Magnetization curves of an Ising model on the star lattice, with J₁, J₂, J₃ and J₄

The infinite star lattice has sites (0,−5), (−5,0), (5,0), (3,1), (1,3), (0,5), repeated with periods (4,4) and (−4,8), with metric R² = x² + xy + y². Each site has a spin σ = ±1, and H = Σ J σᵢσⱼ, counting each pair once, with couplings labelled by symmetry class.

class | R² | example | pairs per site
1 | 3 | (5,0) to (3,1) | 1
2 | 4 | (3,1) to (1,3) | 1/2
3 | 13 | (5,0) to (1,3) | 2
4 | 25 | (5,0) to (0,5) | 1

Bound the least energy per site E₀ at each magnetization M from 0 to 1, for (J₁, J₂, J₃, J₄) = (8, 5, −1, −1), (5, −4, 2, 2), (10, 7, −2, −5), (20, 13, 11, −4) and (5, 2, 1, 1).

With spatial averages M = ⟨σ⟩ and C = ⟨σᵢσⱼ⟩, the energy per site is E = J₁C₁ + (1/2)J₂C₂ + 2J₃C₃ + J₄C₄. An inequality that holds in every state of a small cluster can be averaged over all the cluster's symmetry images. That makes it a linear constraint on these moments in any configuration, periodic or not. Below, a, b, c, … are the values on a cluster's sites, in order, and brackets give the classes of their pairs. Coexisting domains of two structures attain the chord between their points (M, E). Kanamori's method proves a chord to be E₀ by writing E minus the chord as a sum of nonnegative terms.

For (8, 5, −1, −1), E = 8C₁ + (5/2)C₂ − 2C₃ − C₄. A search of periodic cells suggests these structures, with moments (M, C₁, C₂, C₃, C₄):
I: σ = −1 only where x + 2y ≡ 4, 5 mod 6 (6-site cell); (0, −1/3, −1, 1/3, 1/3); E = −37/6
II: σ = −1 only where y ≡ 1 mod 4 (6-site cell); (1/3, −1/3, −1/3, 1/3, 1/3); E = −9/2
III: σ = +1 everywhere; (1, 1, 1, 1, 1); E = 15/2

On the pair a (3,1), b (1,3) [in class 2], L₁ = ⟨(1−a)(1−b)⟩ = 1 − 2M + C₂ ≥ 0.
On the triangle a (4,−1), b (5,0), c (1,3) [ab in class 1; ac, bc in 3], ⟨(a+b−c)²⟩ = 3 + 2C₁ − 4C₃ ≥ 1, as the sum is odd, so L₂ = 1 + C₁ − 2C₃ ≥ 0.
On (5,0), (3,1), (0,5) [ab in 1; bc in 3; ac in 4], (a+b−c)² ≥ 1 gives L₃ = 1 + C₁ − C₃ − C₄ ≥ 0.
On (4,−1), (5,0), (3,1) [all pairs in class 1], (a+b+c)² ≥ 1 gives L₄ = 1 + 3C₁ ≥ 0.
Chord I–II is exact, as E − (5M − 37/6) = (5/2)L₁ + (1/2)L₂ + L₃ + (13/6)L₄ ≥ 0.
On (5,0), (3,1) [in class 1], L₅ = ⟨(1−a)(1−b)⟩ = 1 − 2M + C₁ ≥ 0.
Chord II–III is exact, as E − (18M − 21/2) = (5/2)L₁ + (1/2)L₂ + L₃ + (13/2)L₅ ≥ 0.

So in a field, with energy E − hM, M = 0 for 0 < h < 5, M = 1/3 for 5 < h < 18 and M = 1 for h > 18. A linear program at fixed M also bounds E₀, starting from the range that the one-site moment leaves each term alone (Fréchet's inequalities). The table gives its bound at the M of I and II as larger clusters are admitted, and the worst gap there, relative to the 37/6 by which I beats a random arrangement with the same M, which has E = 0.

M | 0 | 1/3 | gap
each term alone (Fréchet) | −27/2 | −13/2 | 119%
plus L on ≤ 3 sites | −37/6 | −9/2 | 0

For (5, −4, 2, 2), E = 5C₁ − 2C₂ + 4C₃ + 2C₄. The candidates are:
IV: σ = +1 only where y ≡ 0 mod 2 (6-site cell); (−1/3, −1/3, 1, −1/3, −1/3); E = −17/3
V: σ = −1 only where x + y ≡ 0 mod 2 (6-site cell); (1/3, −1/3, 1, −1/3, −1/3); E = −17/3
III: M = 1, E = 9

On the sites of L₃, (a+b+c)² ≥ 1 gives L₆ = 1 + C₁ + C₃ + C₄ ≥ 0.
On the sites of L₂, (a+b+c)² ≥ 1 gives L₇ = 1 + C₁ + 2C₃ ≥ 0.
Chord IV–V is exact, as E + 17/3 = (2/3)L₄ + 2L₆ + L₇ + 2(1 − C₂) ≥ 0.
On (5,0), (0,5) [in class 4], L₈ = ⟨(1−a)(1−b)⟩ = 1 − 2M + C₄ ≥ 0.
On (5,0), (1,3) [in class 3], L₉ = ⟨(1−a)(1−b)⟩ = 1 − 2M + C₃ ≥ 0.
Chord V–III is exact, as E − (22M − 13) = 5L₅ + 2L₈ + 4L₉ + 2(1 − C₂) ≥ 0.
So M = 1/3 for 0 < h < 22 and M = 1 for h > 22.

For (10, 7, −2, −5), E = 10C₁ + (7/2)C₂ − 4C₃ − 5C₄. The candidates are:
I: M = 0, E = −59/6
VI: σ = −1 only where 8x + y ≡ 1, 4, 5, 8, 19, 31, 32, 35 mod 36 (18-site cell); (1/9, −1/3, −7/9, 1/9, 5/9); E = −167/18
II: M = 1/3, E = −15/2
VII: σ = −1 only at (−1,−3), (4,−3), (7,0), (−4,3), (1,3), (1,8), with periods (8,8), (−8,16) (24-site cell); (1/2, 0, 0, 0, 1); E = −5
III: M = 1, E = 9/2

On (5,0), (3,1), (1,3) [ab in 1; bc in 2; ac in 3], (a+b+c)² ≥ 1 gives L₁₀ = 1 + C₁ + C₂ + C₃ ≥ 0.
Chord I–VI is exact, as E − (5M − 59/6) = (5/2)L₁ + 5L₃ + (4/3)L₄ + L₁₀ ≥ 0.
On a (4,−1), b (5,0), c (3,1), d (1,3) [ab, ac, bc in 1; cd in 2; ad, bd in 3], ⟨(a+b+c+d−1)²⟩ = 5 − 8M + 6C₁ + 2C₂ + 4C₃ ≥ 1, so L₁₁ = 2 − 4M + 3C₁ + C₂ + 2C₃ ≥ 0.
Chord VI–II is exact, as E − (8M − 61/6) = 3L₁ + 5L₃ + (7/6)L₄ + (1/2)L₁₁ ≥ 0.
Chord II–VII is exact, as E − (15M − 25/2) = 3L₁ + 5L₃ + (7/2)L₅ + (1/2)L₁₁ ≥ 0.
Chord VII–III is exact, as E − (19M − 29/2) = (7/2)L₁ + 4L₃ + 6L₅ + (1 − C₄) ≥ 0.
So M = 0 for 0 < h < 5, M = 1/9 for 5 < h < 8, M = 1/3 for 8 < h < 15, M = 1/2 for 15 < h < 19 and M = 1 for h > 19. At M = 0 the linear program's bound, with Fréchet's inequalities always kept, drops from −59/6 to −79/6 without L₃, −99/10 without L₄ and −61/6 without L₁₀. No other single L matters there.

For (20, 13, 11, −4), E = 20C₁ + (13/2)C₂ + 22C₃ − 4C₄. The candidates are:
VIII: σ = −1 only where x + y ≡ 0, 3, 5 mod 8 (12-site cell); (0, −1/3, −1/3, −1/3, 1); E = −121/6
IX: σ = −1 only where x ≡ 0, 5, 7 mod 12 (18-site cell); (1/3, −1/3, 1, −1/3, 1); E = −23/2
VII: M = 1/2, E = −4
III: M = 1, E = 89/2

On the sites of L₃, (b+c−a)² ≥ 1 gives L₁₂ = 1 − C₁ + C₃ − C₄ ≥ 0.
Chord VIII–IX is exact, as E − (26M − 121/6) = (19/6)L₇ + (13/2)L₁₁ + (8/3)L₁₂ + (4/3)(1 − C₄) ≥ 0.
Chord IX–VII is exact, as E − (45M − 53/2) = (1/2)L₃ + (19/2)L₉ + (13/2)L₁₁ + (7/2)(1 − C₄) ≥ 0.
Chord VII–III is exact, as E − (97M − 105/2) = (13/2)L₁ + 4L₃ + 16L₅ + 26L₉ ≥ 0.
So M = 0 for 0 < h < 26, M = 1/3 for 26 < h < 45, M = 1/2 for 45 < h < 97 and M = 1 for h > 97. At M = 0 the linear program's bound drops from −121/6 to −47/2 without L₇. No other single L matters there.

For (5, 2, 1, 1), E = 5C₁ + C₂ + 2C₃ + C₄. The candidates are:
X: σ = −1 only at (3,−4), (−1,−3), (4,−1), (5,0), (−4,1), (1,3), (−3,4), (7,5), (0,7), with periods (12,0), (0,12) (18-site cell); (0, −1/3, −1, 1/3, −1); E = −3
V: M = 1/3, E = −5/3
XI: σ = −1 only where 7x + y ≡ 1, 2, 10, 18, 19 mod 24 (36-site cell); (4/9, −1/9, −1/9, 1/9, −1/9); E = −5/9
XII: σ = −1 only where 8x + y ≡ 1, 11 mod 18 (18-site cell); (5/9, 1/9, 1/9, 1/9, 1/9); E = 1
III: M = 1, E = 9

On a (5,0), b (3,1), c (1,3), d (0,5) [ab, cd in 1; bc in 2; ac, bd in 3; ad in 4], ⟨(a+b+c+d−1)²⟩ = 5 − 8M + 4C₁ + 2C₂ + 4C₃ + 2C₄ ≥ 1, so L₁₃ = 2 − 4M + 2C₁ + C₂ + 2C₃ + C₄ ≥ 0.
Chord X–V is exact, as E − (4M − 3) = L₄ + L₁₃ ≥ 0.
Chord V–XI is exact, as E − (10M − 5) = 2L₅ + L₈ + L₁₁ ≥ 0.
On a (0,−5), b (5,−5), c (1,−4), d (3,−4), e (−1,−3), f (4,−3), g (−3,−1), k (4,−1), l (−5,0), m (5,0), o (−4,1), p (3,1), r (−4,3), s (1,3), t (−3,4), u (−1,4), v (−5,5), w (0,5), add these lines, whose means follow the arrows:
  −6(a + b + c + d + e + f + g + k + l + m + o + p + r + s + t + u + v + w) → −108M
  2(ac + ae + bd + bf + ce + df + gl + go + km + kp + lo + mp + rt + rv + su + sw + tv + uw) → 36C₁
  2(cd + eg + fk + or + ps + tu) → 12C₂
  2(ad + ag + bc + bk + el + fm + lr + ms + ov + pw + tw + uv) + cf + cg + de + dk + eo + fp + gr + ks + ot + pu + ru + st → 36C₃
  ab + al + bm + lv + mw + vw → 6C₄
Over 2¹⁸ states the least sum is −50, so L₁₄ = 25 − 54M + 18C₁ + 6C₂ + 18C₃ + 3C₄ ≥ 0.
Chord XI–XII is exact, as E − (14M − 61/9) = (1/3)L₁ + 3L₅ + (2/3)L₈ + (1/9)L₁₄ ≥ 0.
Chord XII–III is exact, as E − (18M − 9) = L₁ + 5L₅ + L₈ + 2L₉ ≥ 0.
So M = 0 for 0 < h < 4, M = 1/3 for 4 < h < 10, M = 4/9 for 10 < h < 14, M = 5/9 for 14 < h < 18 and M = 1 for h > 18. At M = 0 the linear program's bound drops from −3 to −4 without L₄. No other single L matters there.

The searches whose results were kept took 0.8 s.